Weighted cluster bounds for the infinite-U Hubbard model on a two-dimensional net with four-rings, hexagons and three sites per cell at n = 5/9

Spin-½ electrons move on an infinite two-dimensional lattice with sites A, B and C in each cell, and the operators c are projected so that no site is doubly occupied. Each cell's bonds, with the far end's cell offset in brackets, are of two types:
  α: A–B, A–C, A–B(1,0), A–C(1,0)
  β: A–A(1,1)
Coordination numbers are 6 for A, and 2 for B and C.

  H = −Σ_bonds t T_ij,

with T_ij = Σ_σ (c†_iσ c_jσ + h.c.) and n_i = n_i↑ + n_i↓. Here t = 1. There are n = 5/9 electrons per site, or 5/3 per cell, and e is the ground-state energy per site. How well do clusters of 2 to 10 sites bound e from below?

Bounds are rounded outwards (lower ones down, upper ones up), and levels are rounded down unless marked “about”. Unless stated otherwise, gaps and percentages come from the printed numbers.

Single bonds. Sharing each site's terms equally among its bonds writes H − μ Σ n_i, with μ = 1.5, as a sum of two-site operators h.
  α, 4 per cell (1 = A, 2 = B): h = −T_12 − 0.25 n_1 − 0.75 n_2. With N = 0 to 2 electrons the lowest levels are 0, −0.5 − 0.25√17 ≥ −1.5308 and −1.
  β, 1 per cell (1 = A, 2 = A): h = −T_12 − 0.25(n_1 + n_2). The levels are 0, −1.25 and −0.5.
A cell has ⟨Σ n_i⟩ = 5/3, so e ≥ [4 × (−1.5308) − 1.25 + 1.5 × 5/3]/3 = −1.6244.

Upper bounds come from trial states. Uncorrelated sites, filled at random, have energy 0. A Fermi sea with one fixed spin direction on each site (a net spin of 0.28 per site) gives e ≤ −0.6583. Separate strips holding 14/15 of the bonds, in matrix-product states of bond dimension 120, give e ≤ −0.7014. A gap is the distance from a lower bound to −0.7014, relative to the energy 0.7014 gained over the uncorrelated sites.

Anderson's clusters. Averaging a ground state over the lattice's symmetries keeps its energy and gives equivalent terms equal means. The equivalent sites are B ~ C. So if a cluster operator h has the same total coefficient, for each type of term, as one cell of H − μ Σ n_i, then 3e − (5/3)μ = ⟨h⟩, which is at least the lowest level λ of h over all sectors of particle number and Sᶻ. Each bound has its own best μ, and a cluster's means refer to a mixture of the lowest states of h with the right density. The table gives the lower bound on e when each total is shared equally, and when the shares are optimized. Sites are named by position, so B10 is site B of cell (1,0).
row | sites | shape | bonds | largest sector | equal weights | optimized | gap | seconds
(a) | A00 B00 A11 | path | 1α 1β | 6 | −1.3744 | −1.3321 | 90% | <0.1
(b) | A00 B00 C00 A11 | star | 2α 1β | 12 | −1.1020 | −1.1019 | 57% | <0.1
(c) | A00 A01 A11 B11 | path | 2α 1β | 12 | −1.1839 | −1.1590 | 65% | <0.1
(d) | A00 A01 A11 B11 C11 | 4-ring, one dangling site | 4α 1β | 30 | −1.0579 | −1.0236 | 46% | <0.1
(e) | A00 A10 B10 C10 A11 A21 | 4-ring, two dangling sites | 4α 2β | 90 | −1.0212 | −1.0118 | 44% | <0.1
(f) | A00 B00 A10 B10 C10 A11 | 4-ring, two dangling sites | 5α 1β | 90 | −0.9847 | −0.9426 | 34% | 0.1
(g) | A00 A10 B10 C10 A11 A21 B21 | 4-ring, two 6-rings | 6α 2β | 210 | −1.0247 | −0.9993 | 42% | 0.2
(h) | A00 A01 A11 B11 C11 A21 B21 | 4-ring, three dangling sites | 6α 1β | 210 | −1.0410 | −0.9399 | 34% | 0.3
(i) | A00 A10 B10 C10 A11 A21 B21 C21 | two 4-rings, four 6-rings | 8α 2β | 560 | −0.9607 | −0.9607 | 37% | 0.2
(j) | A00 A01 A11 B11 C11 B21 C21 A22 | 4-ring, four dangling sites | 6α 2β | 560 | −0.8845 | −0.8132 | 16% | 0.5
(k) | A00 B00 A10 B10 C10 A11 A21 B21 C21 | two 4-rings, four 6-rings, one dangling site | 9α 2β | 1680 | −0.9468 | −0.9220 | 31% | 2
(l) | A00 A01 A11 B11 C11 A21 B21 C21 A22 | two 4-rings, two dangling sites | 8α 2β | 1680 | −0.9163 | −0.8123 | 16% | 1
(m) | A00 B00 C00 A10 B10 C10 A11 A21 B21 C21 | two 4-rings, four 6-rings, two dangling sites | 10α 2β | 4200 | −0.9132 | −0.8579 | 22% | 4
(n) | A00 A01 B01 A11 B11 C11 A21 B21 C21 A22 | two 4-rings, three dangling sites | 9α 2β | 4200 | −0.9076 | −0.8118 | 16% | 6
With equal weights (g), (h), (k), (l), (m) and (n) each lose to some smaller cluster. Optimized, (j) with 8 sites beats every equal-weight row. At equal size, optimized (h) beats (g), (j) beats (i), (l) beats (k) and (n) beats (m) despite having fewer bonds.

Number the sites as listed, from 1. Row (a) has bonds α 12, β 13. Its optimized weights, at μ = 1.33, round to
  h = −4 T_12 − T_13 − 1.55 n_1 + 0.22 n_3 − 2.66 n_2.
With 0, 1, 2, … electrons the lowest levels are about 0.00, −6.211, −6.215, −3.99. The proved minimum gives e ≥ [−6.2146 + 1.33 × 5/3]/3 ≥ −1.3327. A separate certificate, not shown, has less rounded coefficients, and its own minimum over all particle numbers gives −1.3321.

Row (e) has bonds α 13 14 23 24, β 15 26. Its optimized weights, at μ = 0.64, round to
  h = −4(T_13 + T_14 + T_23 + T_24)/4 − (T_15 + T_26)/2 − 0.63(n_1 + n_2)/2 − 0.01(n_5 + n_6)/2 − 1.28(n_3 + n_4)/2.
The levels are about 0.00, −2.53, −3.94, −4.102, −4.101, −3.53, −1.92. The proved minimum gives e ≥ [−4.1021 + 0.64 × 5/3]/3 ≥ −1.0119. A separate certificate with less rounded coefficients gives −1.0118.

Row (f) has bonds α 12 14 15 34 35, β 16. Its optimized weights, at μ = 0.41, round to
  h = −1.1 T_12 − 2.42(T_14 + T_15)/2 − 0.48(T_34 + T_35)/2 − T_16 − 0.24 n_1 − 0.05 n_3 − 0.12 n_6 − 0.19 n_2 − 0.63(n_4 + n_5)/2.
The levels are about 0.00, −2.53, −3.36, −3.510, −3.513, −3.27, −1.23. The proved minimum gives e ≥ [−3.5130 + 0.41 × 5/3]/3 ≥ −0.9433. A separate certificate with less rounded coefficients gives −0.9426.

Row (l) has bonds α 24 25 34 35 37 38 67 68, β 13 39. In its certificate, at μ = 0.36, h is the sum over rows of the coefficient times the average of the operators.
operators | equal share | mean at equal shares (uncertified) | optimized coefficient, rounded
T_ij on α bonds, total −4:
  T_24, T_25, T_67, T_68 | 1/2 | 0.69 | −0.12
  T_34, T_35, T_37, T_38 | 1/2 | 0.43 | −3.88
n_i on A, total −0.36:
  n_1, n_9 | 2/5 | 0.42 | −0.11
  n_2, n_6 | 2/5 | 0.50 | 0.02
  n_3 | 1/5 | 0.50 | −0.27
The terms that leave no choice add −(T_13 + T_39)/2 − 0.72(n_4 + n_5 + n_7 + n_8)/4.
The levels are about 0.00, −2.28, −2.996, −3.026, −3.038, −3.037, −3.033, −2.993, −2.93, −1.08. The proved minimum gives e ≥ [−3.0378 + 0.36 × 5/3]/3 = −0.8126. A separate certificate with less rounded coefficients gives −0.8123. Equal weights let ⟨T_24⟩ exceed ⟨T_34⟩ by 0.26, and the optimum brings both to about 0.53.

Reweighting (l) gains 0.1040, or 48% of its gap at equal weights. By the unrounded bounds of separate runs, reweighting only T_ij gives 93% of that gain and only n_i gives 2%.

The gap 0.1109 of (l) splits among the terms of H by the difference of their uncertified means:
term | coefficient per site | mean in the bound | in the best trial state | part of the gap
T_ij on α bonds | −4/3 | 0.526 | 0.482 | 0.059
T_ij on β bonds | −1/3 | 0.332 | 0.177 | 0.052

Result: −0.8118 ≤ e ≤ −0.7014, a gap of 16%. The lower bound comes from row (n), by a separate certificate that is not shown. The best mean-field energy found, −0.6583, is too high by 0.0431 to 0.1535.